14 strictly correlated electrons in a Gaussian dot

In the continuous plane, 14 electrons have a density ρ ∝ exp(−r²). Pairs at distance d repel with w = 1/d − 1/√(d² + 16). V is the least mean repulsion of any plan, a joint distribution of the 14 positions with density ρ.

Bounds on V are rounded outwards (lower ones down, upper ones up), and percentages come from the printed numbers unless stated otherwise.

A first bound uses only ∫r²ρ = 14·1 = 14. As Σ_{i<j} d² = 14Σ|r_i|² − |Σr_i|², the mean d² of the 91 pairs is at most (2/13)·14 ≈ 2.154, and since w is falling and convex in d², V is at least 91 times w at that d²: V ≥ 40.6.

Upper bounds. The mean number N(r) within r is 1, 2, … at r = 0.272, 0.393, 0.491, 0.580, 0.665, 0.748, 0.833, 0.920, 1.01, 1.12, 1.24, 1.39, 1.62. Cut ρ into 2800 thin annuli of equal weight, deal them into 200 equally likely configurations, optimize each one's angles and rotate it at random. Placing electrons at N(r) = t, 1 + t, 2 + t, … for 0 < t < 1 gives V ≤ 63.507, the zigzag t, 2 − t, 2 + t, 4 − t, 4 + t, … gives 63.345, and annealing the deal gives 63.285 (19 s).

Lower bounds. Suppose w ≥ g = u(r) + u(r′) + Σ_{l≤L} K_l(r, r′) cos lθ at all radii and mutual angles θ, where each kernel K_l is positive semidefinite. Summed over all pairs and self-pairs, its term is a sum of squared multipole moments, which average at least those of ρ (zero for l > 0). So V ≥ 13∫ρu + ½∬ρρK₀ − ½Σ∫ρK_l(r, r). A semidefinite program finds g in 20 radial splines, and interval arithmetic checks it everywhere, lowering it slightly where needed. Gaps to the best plan are relative to its repulsion:
L | unknowns | V ≥ | gap | time | g at r = r′ = 0.83
0 | 210 | 38.805 | 39% | 5 s | 0.371
1 | 420 | 54.188 | 14% | 10 s | 0.608 + 0.345 cos θ
2 | 630 | 59.870 | 5.4% | 8 s | 0.750 + 0.550 cos θ + 0.171 cos 2θ
3 | 840 | 62.083 | 1.9% | 10 s | 0.844 + 0.691 cos θ + 0.281 cos 2θ + 0.089 cos 3θ
4 | 1050 | 62.893 | 0.62% | 11 s | 0.906 + 0.789 cos θ + 0.357 cos 2θ + 0.149 cos 3θ + 0.047 cos 4θ
6 | 1470 | 63.191 | 0.15% | 20 s | 0.959 + 0.875 cos θ + 0.429 cos 2θ + 0.205 cos 3θ + 0.089 cos 4θ + 0.031 cos 5θ + 0.007 cos 6θ
8 | 1890 | 63.194 | 0.14% | 26 s | 0.960 + 0.877 cos θ + 0.430 cos 2θ + 0.206 cos 3θ + 0.089 cos 4θ + 0.032 cos 5θ + 0.007 cos 6θ
Terms of g under 0.0005 in size are left out.

So 63.194 ≤ V ≤ 63.285. What follows is uncertified. In the best plan, multipole fluctuations account for 10% of the unrounded gap (l = 0), 6% (l = 1), 9% (l = 2), 3% (l = 3), 5% (l = 4), 3% (l = 5) and 5% (l = 6). The rest is any other l, w − g on the plan's pairs, and discretization.

The bound's derivative approximates the Kantorovich potential v = δV/δρ; a trap −v would balance the repulsion. The last three columns are averages over the best plan, for an electron at r and for the count within r:
r | N(r) | ρ | v − v(2.1) | outward force | distance to nearest neighbour | count's variance
0.12 | 0.20 | 4.4 | 11.7 | 2.6 | 0.51 | 0.2
0.21 | 0.60 | 4.3 | 11.5 | 4.0 | 0.48 | 0.2
0.39 | 1.98 | 3.8 | 10.5 | 6.5 | 0.49 | 0.6
0.53 | 3.43 | 3.4 | 9.55 | 7.8 | 0.54 | 0.3
0.65 | 4.82 | 2.9 | 8.58 | 8.4 | 0.55 | 0.9
0.77 | 6.26 | 2.5 | 7.55 | 8.6 | 0.58 | 0.6
0.89 | 7.66 | 2.0 | 6.51 | 8.7 | 0.61 | 0.7
1 | 8.85 | 1.6 | 5.59 | 8.2 | 0.66 | 0.5
1.2 | 10.68 | 1.1 | 4.07 | 6.9 | 0.74 | 0.3
1.4 | 12.03 | 0.63 | 2.80 | 5.7 | 0.83 | 0.7
1.8 | 13.45 | 0.17 | 0.952 | 3.7 | 1.1 | 0.5
2.1 | 13.83 | 0.054 | 0 | 2.7 | 1.3 | 0.1

How closely the rounded series for g follow w at r = r′ = 0.83:
θ | w | L = 1 | L = 2 | L = 4 | L = 8
15° | 4.366 | 0.941 | 1.429 | 2.106 | 2.378
30° | 2.079 | 0.907 | 1.312 | 1.744 | 1.855
45° | 1.327 | 0.852 | 1.139 | 1.312 | 1.323
60° | 0.960 | 0.781 | 0.940 | 0.950 | 0.956
75° | 0.747 | 0.697 | 0.744 | 0.719 | 0.744
90° | 0.612 | 0.608 | 0.579 | 0.596 | 0.612
105° | 0.522 | 0.519 | 0.460 | 0.521 | 0.520
120° | 0.460 | 0.436 | 0.390 | 0.459 | 0.459
150° | 0.392 | 0.309 | 0.359 | 0.378 | 0.392
180° | 0.372 | 0.263 | 0.371 | 0.372 | 0.371

Each program's dual is a relaxed pair distribution. In any plan 14 + 2⟨Σ_{i<j} cos lθ⟩ is a mean square, but these distributions need to keep it nonnegative only for l ≤ L:
l | L = 1 | L = 2 | L = 4 | L = 8 | plan
1 | 0.1 | 0.2 | 0.3 | 0.1 | 0.2
2 | −160 | 1.0 | 1.2 | 1.6 | 1.5
3 | 50 | −147 | 0.4 | 0.5 | 0.4
4 | 173 | 65 | 8 | 5 | 5
5 | −42 | 26 | −89 | 11 | 9
6 | −122 | 139 | 82 | 3 | 5